Proving Temple's hypothesis for ¹A₁, ³A₁ and ³B₂ in LiH₅⁶⁺ (regular hexagon, R = 1.5 bohr)

Two electrons move in the continuum around fixed nuclei: Li, H(1), H(2), H(3), H(4) and H(5) go round a regular hexagon of side R, where R = 1.5. In atomic units Ĥ = h₁ + h₂ + 1/r₁₂, with h = −∇²/2 − 3/r_Li − 1/r_H(1) − 1/r_H(2) − 1/r_H(3) − 1/r_H(4) − 1/r_H(5). Energies omit the nuclear repulsion, 4·1/1.5 + 2·3/1.5 + 4·1/2.598 + 2·3/2.598 + 2·1/3 + 3/3 ≈ 12.182. The point group is C2v, with Li at (0, 0, 1.13), H(1) at (0, 1.30, 0.38), H(2) at (0, 1.30, −1.13) and H(3) at (0, 0, −1.88) and the others placed by symmetry. In each of the sectors ¹A₁ (totally symmetric), ³A₁ and ³B₂ (transforming like y), the levels are E₀ ≤ E₁ ≤ …, with each multiplet counted once. How much repulsion must a bound on E₁ keep for Temple's inequality to bound E₀?

Bounds are rounded outwards (lower ones and ρ down, upper ones up). Gaps and widths come from the printed numbers, and the gaps are rounded up.

For a normalized ψ of K symmetrized correlated Gaussians, λ = ⟨Ĥ⟩ is an upper bound and r = (Ĥ − λ)ψ is the residual. If λ < ρ ≤ E₁, then (Ĥ − E₀)(Ĥ − ρ) ≥ 0, which gives Temple's E₀ ≥ λ − ‖r‖²/(ρ − λ). Even with half its kinetic energy, h is certified to stay above −14. So with T the electrons' kinetic energy and any s > 0, Ĥ + c ≥ (T + s)/2 for c = 28 + s/2. Dividing the product by Ĥ + c discounts the residual's short wavelengths, and gives the weighted bound E₀ ≥ λ − μ(ρ + c)/(ρ − λ) for a certified μ ≥ 2⟨r|(T + s)⁻¹|r⟩. Both norms are rounded up far enough to cover the rounding of λ.

The states of h below −1.65 are counted by the eigenvalues above 1 of its Birman–Schwinger kernel. Expanding that in 1710 Sturmians, with a bound on the rest, shows that eigenvalue number 24 is at most 0.986, so there are only 23: 10×a₁ + 6×b₂ + 5×b₁ + 2×a₂. Gaussian orbitals |i⟩ approximate those, and 5×a₁ + 2×b₁ + a₂ + 2×b₂ more, marked °, allow for correlation. Bounds on their residuals prove h ≥ Σ eᵢ|i⟩⟨i| − 1.65(1 − P), where P projects on all 33. These are the main ones used below, with their radius about the centre of charge, their mean inverse distance from each kind of centre (which shows where they sit) and their e:

orbital | √⟨r²⟩ | ⟨1/r_Li⟩ | ⟨1/r_H(1)⟩ | ⟨1/r_H(2)⟩ | ⟨1/r_H(3)⟩ | e
1a₁ | 1.23 | 2.98 | 0.68 | 0.39 | 0.34 | −6.964
2a₁ | 1.41 | 0.73 | 0.72 | 0.68 | 0.63 | −4.258
1b₂ | 1.56 | 0.72 | 0.92 | 0.55 | 0.41 | −4.006
3a₁ | 1.83 | 0.62 | 0.63 | 0.64 | 0.96 | −3.442
2b₂ | 1.9 | 0.57 | 0.56 | 0.80 | 0.55 | −3.151
4a₁ | 2.0 | 0.80 | 0.60 | 0.41 | 0.35 | −3.032
5a₁ | 2.2 | 0.65 | 0.53 | 0.53 | 0.42 | −2.649
6a₁ | 2.2 | 0.48 | 0.53 | 0.57 | 0.82 | −2.387
3b₂ | 2.4 | 0.58 | 0.57 | 0.48 | 0.43 | −2.245
4b₂ | 2.7 | 0.47 | 0.50 | 0.40 | 0.33 | −2.162
8a₁ | 2.8 | 0.47 | 0.40 | 0.45 | 0.47 | −1.903
5b₂ | 3.4 | 0.36 | 0.36 | 0.40 | 0.35 | −1.743
7b₂° | 2.2 | 0.96 | 0.80 | 0.57 | 0.41 | −1.217
13a₁° | 2.0 | 1.67 | 0.61 | 0.48 | 0.50 | −1.184
8b₂° | 2.7 | 0.65 | 0.47 | 0.89 | 0.45 | −0.651

Without repulsion a configuration has its bare energy, the sum of its e. A state with an electron outside P is only known to lie above −6.964 − 1.65 = −8.614, a ceiling on every bound from these orbitals. Bazley's projection restores part of the repulsion: by Cauchy–Schwarz, 1/r₁₂ is at least the operator that is (Q r₁₂ Q)⁻¹ on a set Q of configurations and 0 elsewhere, so that replacement lowers every level. A bound is set either by an eigenvalue of the matrix inside Q or by something left outside. Q starts from the lowest two configurations. Each later step adds the lowest one outside if that holds the bound down, and otherwise the one that gains most at that step. The first few give a certificate: with their bare energies D on a diagonal and a rounded matrix M ≥ Q r₁₂ Q, completing squares in D + M⁻¹ − x leaves as many negative ones as there are eigenvalues below x. That is done with the exact M⁻¹ and shown rounded, without terms under 0.0005, and rounding M and x can leave it a little below the table's row for the same configurations. The conclusions use each table's last row, and not these short certificates. Each table also shows how far below λ the two bounds on E₀ fall with that ρ, rounded up.

¹A₁ has 15·16/2 (a₁⊗a₁) + 8·9/2 (b₂⊗b₂) + 7·8/2 (b₁⊗b₁) + 3·4/2 (a₂⊗a₂) = 190 configurations. With K = 128 (45 s), λ = −12.222187, ‖r‖² = 0.500, s = 5, c = 30.5 and μ = 1.05×10⁻⁵.

added to Q | its bare energy | ρ set by | ρ | ρ − λ | Temple gap | weighted gap
nothing |  | 1a₁ 2a₁ | −11.222 | 1.000187 | 0.500 | 0.000203
(1a₁)² | −6.964 − 6.964 = −13.928 | 1a₁ 2a₁ | −11.222 | 1.000187 | 0.500 | 0.000203
1a₁ 2a₁ | −6.964 − 4.258 = −11.222 | Q's matrix | −10.670 | 1.552187 | 0.323 | 0.000135
1a₁ 3a₁ | −6.964 − 3.442 = −10.406 | Q's matrix | −10.654 | 1.568187 | 0.319 | 0.000133
1a₁ 4a₁ | −6.964 − 3.032 = −9.996 | Q's matrix | −10.648 | 1.574187 | 0.318 | 0.000133
1a₁ 5a₁ | −6.964 − 2.649 = −9.613 | Q's matrix | −10.643 | 1.579187 | 0.317 | 0.000133
1a₁ 13a₁° | −6.964 − 1.184 = −8.148 | Q's matrix | −10.640 | 1.582187 | 0.317 | 0.000132
all 190 |  | Q's matrix | −10.613 | 1.609187 | 0.311 | 0.000130

Dropping the repulsion already gives ρ > λ. For the first three, with x = −10.654:

rows of M | rows of M⁻¹, to four decimals | diagonal of D + M⁻¹ − x
0.739  −0.169  −0.111 | 1.4040  0.1555  0.1017 | −1.8700
−0.169  1.878  −0.539 | 0.1555  0.5871  0.1417 | 0.0191
−0.111  −0.539  2.356 | 0.1017  0.1417  0.4616 | 0.7096

The quadratic form is about −1.870(v₁ − 0.083v₂ − 0.054v₃)² + 0.715(v₃ + 0.210v₂)² + 0.0006v₂². Outside Q nothing is below 1a₁ 4a₁ at −9.996, so E₁ ≥ −10.654.

³A₁ has 15·14/2 (a₁⊗a₁) + 8·7/2 (b₂⊗b₂) + 7·6/2 (b₁⊗b₁) + 3·2/2 (a₂⊗a₂) = 157 configurations. With K = 128 (40 s), λ = −10.65539, ‖r‖² = 0.871, s = 10, c = 33 and μ = 8.12×10⁻⁵.

added to Q | its bare energy | ρ set by | ρ | ρ − λ | Temple gap | weighted gap
nothing |  | 1a₁ 3a₁ | −10.406 | 0.24939 | 3.50 | 0.00736
1a₁ 2a₁ | −6.964 − 4.258 = −11.222 | 1a₁ 3a₁ | −10.406 | 0.24939 | 3.50 | 0.00736
1a₁ 3a₁ | −6.964 − 3.442 = −10.406 | 1a₁ 4a₁ | −9.996 | 0.65939 | 1.33 | 0.00284
1a₁ 4a₁ | −6.964 − 3.032 = −9.996 | Q's matrix | −9.947 | 0.70839 | 1.23 | 0.00265
1a₁ 6a₁ | −6.964 − 2.387 = −9.351 | Q's matrix | −9.935 | 0.72039 | 1.21 | 0.00260
1a₁ 8a₁ | −6.964 − 1.903 = −8.867 | Q's matrix | −9.929 | 0.72639 | 1.20 | 0.00258
1a₁ 13a₁° | −6.964 − 1.184 = −8.148 | Q's matrix | −9.920 | 0.73539 | 1.19 | 0.00255
all 157 |  | Q's matrix | −9.904 | 0.75139 | 1.16 | 0.00250

Dropping the repulsion already gives ρ > λ. For the first three, with x = −9.948:

rows of M | rows of M⁻¹, to four decimals | diagonal of D + M⁻¹ − x
1.946  −0.495  −0.246 | 0.5516  0.1121  0.0725 | −0.7224
−0.495  2.388  0.074 | 0.1121  0.4421  −0.0029 | −0.0159
−0.246  0.074  1.757 | 0.0725  −0.0029  0.5794 | 0.5314

The quadratic form is about −0.722(v₁ − 0.155v₂ − 0.100v₃)² + 0.539(v₃ + 0.015v₂)² + 0.0013v₂². Outside Q nothing is below 1a₁ 5a₁ at −9.613, so E₁ ≥ −9.948, against the table's −9.947.

³B₂ has 15·8 (a₁⊗b₂) + 7·3 (b₁⊗a₂) = 141 configurations. With K = 128 (39 s), λ = −10.33042, ‖r‖² = 0.770, s = 10, c = 33 and μ = 6.73×10⁻⁵.

added to Q | its bare energy | ρ set by | ρ | ρ − λ | Temple gap | weighted gap
nothing |  | 1a₁ 2b₂ | −10.115 | 0.21542 | 3.58 | 0.00715
1a₁ 1b₂ | −6.964 − 4.006 = −10.970 | 1a₁ 2b₂ | −10.115 | 0.21542 | 3.58 | 0.00715
1a₁ 2b₂ | −6.964 − 3.151 = −10.115 | Q's matrix | −9.652 | 0.67842 | 1.14 | 0.00232
1a₁ 3b₂ | −6.964 − 2.245 = −9.209 | Q's matrix | −9.641 | 0.68942 | 1.12 | 0.00229
1a₁ 5b₂ | −6.964 − 1.743 = −8.707 | Q's matrix | −9.635 | 0.69542 | 1.11 | 0.00227
1a₁ 8b₂° | −6.964 − 0.651 = −7.615 | Q's matrix | −9.632 | 0.69842 | 1.11 | 0.00226
1a₁ 7b₂° | −6.964 − 1.217 = −8.181 | Q's matrix | −9.628 | 0.70242 | 1.10 | 0.00224
all 141 |  | Q's matrix | −9.610 | 0.72042 | 1.07 | 0.00219

Dropping the repulsion already gives ρ > λ. For the first three, with x = −9.642:

rows of M | rows of M⁻¹, to four decimals | diagonal of D + M⁻¹ − x
1.737  −0.414  0.052 | 0.6013  0.1089  0.0103 | −0.7267
−0.414  2.335  −0.508 | 0.1089  0.4694  0.1002 | −0.0036
0.052  −0.508  2.324 | 0.0103  0.1002  0.4520 | 0.8850

The quadratic form is about 0.885(v₃ + 0.012v₁ + 0.113v₂)² − 0.727(v₁ − 0.148v₂)² + 0.0010v₂². Outside Q nothing is below 1a₁ 4b₂ at −9.126, so E₁ ≥ −9.642, against the table's −9.641.

Below, E₀ is enclosed by λ and the smallest gap. Separate Ritz calculations bound E₁ from above. The width of E₀'s enclosure is given relative to the ionization energy (the ion's ground energy, from a separate trial function, less this level's upper bound: −6.957 + 12.222 = 5.265 for ¹A₁, −6.957 + 10.655 = 3.698 for ³A₁, −6.957 + 10.330 = 3.373 for ³B₂).

sector | leading configurations of E₀ → E₁ (uncertified) | E₀ | width | E₁ | E₁ − E₀
¹A₁ | (1a₁)² (96%) → 1a₁ 2a₁ (88%) | [−12.222317, −12.222187] | 0.0025% | [−10.613, −10.576] | [1.609, 1.647]
³A₁ | 1a₁ 2a₁ (96%) → 1a₁ 3a₁ (94%) | [−10.65789, −10.65539] | 0.068% | [−9.904, −9.883] | [0.751, 0.775]
³B₂ | 1a₁ 1b₂ (96%) → 1a₁ 2b₂ (93%) | [−10.33261, −10.33042] | 0.065% | [−9.61, −9.585] | [0.720, 0.748]

The second Ritz value of ψ's Gaussians, −10.562 in ¹A₁, −9.877 in ³A₁ and −9.582 in ³B₂, is above E₁ and would be a false ρ. The lowest triplet is ³A₁, as the same methods give ³B₂ ≥ −10.33261, ³B₁ ≥ −9.638 and ³A₂ ≥ −8.943.